A one-dimensional cluster A₂BC with contact forces

The real line holds two bosons A of mass 1, one particle B of mass 1 and one particle C of mass 2. H = Σpᵢ²/2mᵢ + Σgᵢⱼδ(xᵢ − xⱼ) over six pairs (ħ = 1), where g(AA) = −2, g(AB) = −2, g(AC) = −1 and g(BC) = −2. Is A₂BC stable, and where is the bottom E of its spectrum?

Decimal bounds, including those on the margin of stability, are rounded outwards (lower ones down, upper ones up). Percentages come from the printed bounds.

A pair of reduced mass μ has the cusp exp(−κ|x|), with κ = −μg: κ(AA) = 2 × 1/2 = 1, κ(AB) = 2 × 1/2 = 1, κ(AC) = 1 × 2/3 = 2/3 and κ(BC) = 2 × 2/3 = 4/3. So A₂ is bound at −½ × 1 × 2 = −1, AB is bound at −½ × 1 × 2 = −1, AC is bound at −½ × 2/3 × 1 = −1/3 and BC is bound at −½ × 4/3 × 2 = −4/3.

Hall–Post: the internal kinetic energy is the sum of the pairs' relative ones with weights (mᵢ + mⱼ)/5, and each weight divides that pair's energy. That gives E ≥ −1/(2/5) − 2 × 1/(2/5) − 2 × (1/3)/(3/5) − (4/3)/(3/5) = −65/6 ≥ −10.8334.

Barta: E is at least the least Hψ/ψ of any positive ψ. The product ψ of the six cusps cancels every δ, and decays in each gap at the rate a = Σκ of the pairs spanning it. With vᵢ = −∂ᵢ ln ψ/mᵢ, the six orderings up to reflection have
ordering | a | v | Hψ/ψ = −Σ½mv² | probability
AABC | 8/3, 10/3, 8/3 | −8/3, −2/3, 2/3, 4/3 | −32/9 − 2/9 − 2/9 − 16/9 = −52/9 | 5/24
AACB | 8/3, 10/3, 10/3 | −8/3, −2/3, 0, 10/3 | −32/9 − 2/9 − 50/9 = −28/3 | 1/6
ABAC | 8/3, 4, 8/3 | −8/3, −4/3, 4/3, 4/3 | −32/9 − 8/9 − 8/9 − 16/9 = −64/9 | 25/144
ABCA | 8/3, 4, 8/3 | −8/3, −4/3, 2/3, 8/3 | −32/9 − 8/9 − 4/9 − 32/9 = −76/9 | 25/144
ACAB | 8/3, 4, 10/3 | −8/3, −2/3, 2/3, 10/3 | −32/9 − 4/9 − 2/9 − 50/9 = −88/9 | 5/36
BAAC | 10/3, 4, 8/3 | −10/3, −2/3, 4/3, 4/3 | −50/9 − 2/9 − 8/9 − 16/9 = −76/9 | 5/36
The least value, in ACAB, proves E ≥ −88/9 ≥ −9.7778. The probabilities go as 1/Πa, and averaging gives E ≤ −863/108 ≤ −7.9907.

The v need not be a gradient. Squaring ∂ᵢ + mᵢvᵢ proves E ≥ −max Σ½mv² whenever the separation speeds of two neighbours, before and after their exchange, add up to at least −2g: 4 for AA, 4 for AB, 2 for AC and 4 for BC. The optimum rounds to this, with v reversed and negated in mirror images.
ordering | v | Σ½mv²
AABC | −2.99, −0.99, 0.54, 1.73 | 8.0988
AACB | −2.64, −0.64, 0.15, 2.96 | 8.0929
ABAC | −2.93, −1.28, 1.19, 1.51 | 8.0998
ABCA | −2.74, −1.23, 0.77, 2.45 | 8.1044
ACAB | −2.38, −0.63, 0.58, 3.07 | 8.10975
BAAC | −3.18, −0.83, 1.17, 1.42 | 8.1015
In ABCA, for instance, AB has 1.51 + 2.49 = 4 with BACA, BC has 2 + 2 = 4 with ACBA and CA has 1.68 + 0.32 = 2 with ABAC. Hence E ≥ −8.10975.

For an upper bound, let the rate in a gap depend freely on the two groups that it separates: a = 2.7 for A–ABC, 3.2 for B–A₂C, 3 for C–A₂B, 3.5 for A₂–BC and 4 for AB–AC.
ordering | probability, rounded to sum to 1 | v | Σ½mv² | contacts Σga
AABC | 0.1871 | −2.7, −0.8, 0.5, 1.5 | 6.340 | −5.4 − 7 − 6 = −18.4
AACB | 0.1755 | −2.7, −0.8, 0.15, 3.2 | 9.108 | −5.4 − 3.5 − 6.4 = −15.3
ABAC | 0.1638 | −2.7, −1.3, 1, 1.5 | 7.240 | −5.4 − 8 − 3 = −16.4
ABCA | 0.1819 | −2.7, −1.3, 0.65, 2.7 | 8.558 | −5.4 − 8 − 2.7 = −16.1
ACAB | 0.1535 | −2.7, −0.65, 0.8, 3.2 | 9.508 | −2.7 − 4 − 6.4 = −13.1
BAAC | 0.1382 | −3.2, −0.8, 1, 1.5 | 8.190 | −6.4 − 8 − 3 = −17.4
The unrounded entries give E ≤ −8.0399, and sums of 3, 8 and 24 such functions, with identical particles told apart and then symmetrized, give −8.0504, −8.0632 and −8.0653 (0.79 s).

Against E ≤ −8.0653, relative gaps are 34% for Hall–Post, 21% for Barta and 0.45% for the unrounded v, whose bound is −8.1012 (10 ms). Uncertified, the optimum's multipliers (and the trial state) give probability 0.189 (0.185) to ABCA, 0.188 (0.180) to AACB and 0.161 (0.177) to AABC, the trial state's three likeliest orderings, while ⟨δ⟩ is 1.54 (1.54) for AA, 1.61 (1.59) for AB, 1.48 (1.50) for AC and 1.86 (1.84) for BC.

The same bound on the fragments gives thresholds of −4 for C + A₂B, at least −3.4579 for A + ABC, −7/3 for A₂ + BC, at least −2.1672 for B + A₂C and −4/3 for AB + AC. So A₂BC is stable, by at least 4.0653 and at most 4.1012, against C + A₂B.